Si–H stretches of dimethylsilane with 4 quanta

In dimethylsilane (SMILES C[SiH2]C), take 2 Si–H bonds that share their Si atom, namely those of the SiH₂ group, and no other motion. With Δrᵢ a bond's extension and Morse parameters a = 1.47 Å⁻¹, let xᵢ = aᵢΔrᵢ ∈ ℝ, pᵢ = −i∂/∂xᵢ and yᵢ = 1 − exp(−xᵢ). Masses, angles and B3LYP/def2-SVP force constants, rounded, give in cm⁻¹

H = 37.4(p₁² + p₂²) − 0.78p₁p₂ + 32400(y₁² + y₂²) + 780y₁y₂.

With eigenvalues E₀ ≤ E₁ ≤ … counted by multiplicity, enclose the cluster E₁₀ to E₁₄, in which the bonds share 4 quanta. All claims are about this model, not about experiment.

Bounds, including derived ones and the highest Ritz value, are rounded outwards (lower ones down, upper ones up), and the fraction paid for each cross term is rounded up. Percentages come from the printed numbers.

Uncoupled, the Morse levels are 2201.599(v + ½) − 37.4(v + ½)². In products of those states the cluster's diagonal energies are 10243.3 for |40⟩, |04⟩; 10470.4 for |31⟩, |13⟩; 10546.1 for |22⟩. Moving one quantum gives elements such as ⟨40|H|31⟩ = 3.1 and ⟨31|H|22⟩ = 3.8; for harmonic bonds 1 and 2 with a single quantum it would be −0.39·29.43 + 390/29.43 = 1.8, where 29.43 is √(32400/37.4). The eigenvalues of this block are the usual local-mode estimate, and are not bounds.

To count levels, pay for each cross term out of its two squares (2|ab| ≤ a² + b²). That leaves 0.989 of the pᵢ² terms and 0.987 of the yᵢ² terms, so H is at least a sum of Morse oscillators with levels 2175.179(v + ½) − 36.9886(v + ½)². It gives E₁₀ ≥ 10117.6, which is 125 too low. But it has just 15 states with at most 4 quanta, and the lowest of the others, |05⟩, proves E₁₅ ≥ 11922.9.

That is 1376 above the highest Ritz value in those 15 products, 10547.14, so Temple's inequality, with that Ritz vector's variance, gives E₁₄ ≥ 10543.49. For the other levels it would divide by spacings inside the cluster. Lehmann's method needs only the outer gap: if (H − λ)(H − 11922.9) is negative on a j-dimensional space, then E_(15−j) > λ. The table gives the distance between Lehmann's and Ritz's bounds before rounding (but with their floating-point margins), for three levels and for the widest in the cluster, which is also given relative to the cluster's spread of 303.

quanta in the basis | functions | E₀ | E₁₀ | E₁₄ | widest | widest/spread | time
≤ 4 | 15 | 1.8×10⁻⁵ | 1.7 | 3.6 | 3.6 | 1.2% | 30 ms
≤ 6 | 28 | 2.7×10⁻⁷ | 0.22 | 0.53 | 0.53 | 0.17% | 30 ms
≤ 8 | 45 | 1.3×10⁻⁷ | 0.0041 | 0.0069 | 0.0069 | 0.0023% | 40 ms
≤ 10 | 66 | 1.6×10⁻⁷ | 0.00013 | 0.00013 | 0.00014 | 4.6×10⁻⁵% | 40 ms

The best enclosures are 2182.98606 ≤ E₀ ≤ 2182.98607 and the following. The last column is the Ritz state's weight on products with all quanta in one bond, uncertified.

level | enclosure | block's eigenvalue | which is | weight
E₁₀ | [10242.5569, 10242.5571] | 10243.281 | too high | 1.00
E₁₁ | [10242.5570, 10242.5573] | 10243.281 | too high | 1.00
E₁₂ | [10469.5600, 10469.5602] | 10470.252 | too high | 0.0002
E₁₃ | [10469.6042, 10469.6044] | 10470.301 | too high | 0.0002
E₁₄ | [10545.8174, 10545.8176] | 10546.504 | too high | 2×10⁻⁶

The same calculation encloses the lower clusters. The lowest 2 levels of a cluster span [3.3601, 3.3602] with 1 quantum, [0.025440, 0.025460] with 2, [0.001090, 0.001120] with 3 and [0.00000, 0.00040] with 4. So for these Si–H bonds the span provably shrinks from 1 to 4 quanta.

Gaps and ratios use the printed bounds unless stated. Intermediate decimals and uncertified values are each rounded from full precision.